Three proposed lower bounds for Pd²⁹⁺

In atomic units and in the continuum, 17 electrons around a fixed charge 46 have H = Σ (pᵢ²/2 − 46/rᵢ) + Σ 1/rᵢⱼ, with 136 pairs. E is the lowest energy.
Test these claims.
(a) The shells hold 2, 8, 7. Each electron is screened by those in lower shells and by half of the others in its own, so E ≥ −2·45.5²/2 − 8·40.5²/8 − 7·33²/18.
(b) The shells up to n hold about 2n³/3 electrons and each full one binds by 46², so E ≥ −46²·25.5^(1/3).
(c) Bazley's projection gives a pair a repulsion of at least 736/35, from ⟨r₁₂⟩ = 35/736. With 136 pairs added to the bare shells, E ≥ −1058·(2 + 8/4 + 7/9) + 136·736/35.

Final and intermediate bounds are rounded outwards (lower ones down, upper ones up). Gaps come from the printed bounds.

1. A trial state. For this bound, take the filling 1s² 2p⁶ 2s² 3d⁷, which needn't be the atom's own. Average over determinants and drop exchange. By Newton's theorem each pair repels by at most ⟨1/r⟩ of its later member, so each subshell sees a point charge Z* and can be hydrogenic. Within a nodeless one there is a further factor 1 − C(4n, 2n)/16ⁿ, at most 5/8 for 1s, 0.73 for 2p and 0.78 for 3d. Some combination of hydrogenic 1s and 2s is orthogonal to the 1s already chosen, and serves as 2s with energy at most −Z*²/8.
1s²: Z* = 46 − 5/16 = 45.6875, energy −2·45.6875²/2 ≤ −2087
2p⁶: Z* = 46 − 2 − 2.5·0.73 = 42.175, energy −6·42.175²/8 ≤ −1334
2s²: Z* = 46 − 8 − 0.5 = 37.5, energy −2·37.5²/8 ≤ −351
3d⁷: Z* = 46 − 10 − 3·0.78 = 33.66, energy −7·33.66²/18 ≤ −440
The sum gives E ≤ −4212.

2. A bound that holds. Without repulsion the levels −1058/n² fill as 2, 8, 7, so E ≥ −1058·(2 + 8/4 + 7/9) = −45494/9 ≥ −5055.

3. The claims.
(a) comes to −4134, and is false: the trial state lies at least 78 below it. Newton's theorem makes that the most screening, not the least, so the number is an upper bound.
(b) comes to −6229 (rounded down), and is sound. The shells up to n hold n(n + 1)(2n + 1)/3, which is more, so the estimate errs on the safe side: exact filling gives −1058·(2 + 8/4 + 7/9) ≥ −5055.
(c) comes to −2196 (rounded down), and is false: the trial state lies at least 2016 below it. The projection only counts pairs with both electrons in 1s, and at most one of the 136 is there.

Result: −5055 ≤ E ≤ −4212. Relative to the trial state's total binding, 4212, the gaps are 20.0% (no repulsion) and 47.9% (claim (b)).